Local-energy lower bounds in the triplet M = 0⁻ sector of charges −1, −1, +2 with masses 1, 1, 8 in a plane

Particles 1, 2 and 3 have charges −1, −1, +2 and masses 1, 1, 8, and move in a continuous plane, with 1/r potentials. The first two are identical, with spin ½. With ħ = 1,
H = p₁²/2 + p₂²/2 + p₃²/16 − 2/r₁ − 2/r₂ + 1/r₁₂,
where r₁ and r₂ are measured from particle 3 and p₃ = −p₁ − p₂.
The triplet M = 0⁻ sector has angular momentum 0, odd parity under reflection and antisymmetry in the positions of 1 and 2. It has no s orbitals, so its continuum starts at E∞ = −0.79012345…, the 2p energy of the pair (1, 3), whose reduced mass is 8/9. Bound the bottom E₁ of its spectrum from below without knowing any higher level, with gaps relative to the binding energy B = E∞ − E₁.

Bounds and the final range are rounded outwards (lower ends down, upper ends up). Gaps come from the printed numbers.

Barta's inequality. Every function of the sector is A times a function of r₁, r₂, r₁₂, with A = x₁y₂ − y₁x₂. Take φ = N exp(−S) with N = A, which needn't be normalizable. Writing ψ = φf gives ⟨H⟩ = ∫ |φ|² Σᵢ|∇ᵢf|²/(2mᵢ) + ⟨Hφ/φ⟩, so E₁ is at least the infimum of the local energy Hφ/φ = V + Σᵢ(ΔᵢS − |∇ᵢS|² + 2∇ᵢS·∇ᵢN/N)/(2mᵢ), as the kinetic energy annihilates N. The poles of the potential V cancel if S's slope in each distance is exactly that pair's reduced mass times its attraction, divided by ½ (in a plane) plus the order of N's zero where that pair meets, here (8/9) × 2/1.5 and −0.5 × 1/1.5. That gives S₀ = (32/27)r₁ + (32/27)r₂ − (1/3)r₁₂ and, with θᵢ the angle at particle i,
Hφ/φ = −137/81 + (32/81) cos θ₁ + (32/81) cos θ₂ − (128/729) cos θ₃.
This is least on a straight line, since a stationary triangle would need all three cosines' coefficients to share a strict sign. With particle 1, 2 or 3 in the middle it is −1361/729, −1361/729 or −529/729, so E₁ ≥ −1361/729. Dropping the repulsion and p₃² gives −16/9, which is better. From above, 154 Hylleraas terms give E₁ ≤ −1.126862, which sets the scale B ≈ 0.3367.

Cubic corrections. Take S = S₀ + P/(ℓ² + r₁² + r₂²) with ℓ = 3, where the cubic P leaves those slopes unchanged wherever two particles meet. Hφ/φ is concave in P, so the best P solves a convex problem. Its terms were dropped one at a time, always the one least missed on a sample of triangles. The table admits them in the reverse order, and gives the best bound so far:
term added | E₁ ≥ | gap/B
r₁₂² | −1361/729 | 2.2
(r₁ + r₂)(r₁r₂ − r₁₂²) | −1.637 | 1.5
(r₁³ + r₂³) | −1.409 | 0.84
r₁₂³ | −1.409 | 0.84
[r₁r₂(r₁ + r₂ − r₁₂) + r₁₂(r₁² + r₂²)/2] | −1.308 | 0.54
(r₁² + r₂²) | −1.28 | 0.45
With all the terms, ℓ = 0.5 gives −1.351, ℓ = 1 gives −1.323, ℓ = 6 gives −1.32 and ℓ = 20 gives −1.546.

Certificates. Clearing denominators turns Hφ/φ − E into a polynomial of degree 11, and its Bernstein coefficients are checked to be nonnegative on boxes of size and shape that cover all triangles, however large. With P's coefficients rounded, which can cost a little,
P = 0.69r₁₂² − 0.16(r₁ + r₂)(r₁r₂ − r₁₂²) proves E₁ ≥ −1.639;
P = 0.71r₁₂² − 0.25(r₁³ + r₂³) − 0.083(r₁ + r₂)(r₁r₂ − r₁₂²) proves E₁ ≥ −1.412;
P = 0.518(r₁² + r₂²) + 0.492r₁₂² − 0.478(r₁³ + r₂³) − 0.167r₁₂³ − 0.284(r₁ + r₂)(r₁r₂ − r₁₂²) + 0.326[r₁r₂(r₁ + r₂ − r₁₂) + r₁₂(r₁² + r₂²)/2] proves E₁ ≥ −1.281. On a few triangles, the local energy of S₀ compares as follows with that for the last P, whose three parts use the unrounded slopes:
r₁, r₂, r₁₂ | Hφ/φ for S₀ | S's three slopes | V | terms linear in S | quadratic term | Hφ/φ
1, 2, 2 | −1.29 | 1.19, 1.01, −0.0808 | −2.50 | 2.64 | −1.31 | −1.17
1, 2, 3 | −0.73 | 1.23, 1.06, −0.0678 | −2.67 | 2.79 | −1.16 | −1.04
1, 5, 6 | −0.73 | 1.26, 0.731, −0.0212 | −2.23333 | 2.35806 | −1.04024 | −0.91551
2, 3, 4 | −1.03 | 1.11, 0.890, 0.00498 | −1.42 | 1.29 | −1.11 | −1.24
2, 10, 10 | −1.28 | 1.25, 0.648, 0.00589 | −1.100 | 1.160 | −1.135 | −1.075
6, 8, 10 | −1.14 | 1.01, 0.766, 0.0328 | −0.48 | 0.38 | −0.95 | −1.05

What holds the cubic bound down at ℓ = 3. The dual optimum (uncertified) is a distribution over the triangles where Hφ/φ is least, here with r₁ ≤ r₂. Each row merges nearby triangles and shows the heaviest:
weight | r₁, r₂, r₁₂
61% | 2.18, 2.18, 3.60
19% | 0.82, 1.15, 0.33 (flat)
14% | infinitely large, as ≈ 0 : 1.00 : 1.00 (flat)
4% | ≈ 0, 1.85, 1.85 (flat)
2% | infinitely large, as 1.00 : 1.00 : ≈ 0 (flat)
< 1% | all others

Higher degrees. Take S = S₀ + P/(ℓ² + r₁² + r₂²)ⁿ, with P of degree 2n + 1 and ℓ from a coarse scan:
n | coefficients | ℓ | E₁ ≥ | gap/B | seconds
1 | 6 | 3 | −1.28 | 0.45 | 0.6
2 | 23 | 2 | −1.1514 | 0.073 | 3
3 | 55 | 2 | −1.131 | 0.012 | 10
4 | 106 | 2 | −1.127611 | 0.0022 | 50
So −1.127611 ≤ E₁ ≤ −1.126862. The binding energy lies between 0.336738 and 0.337488.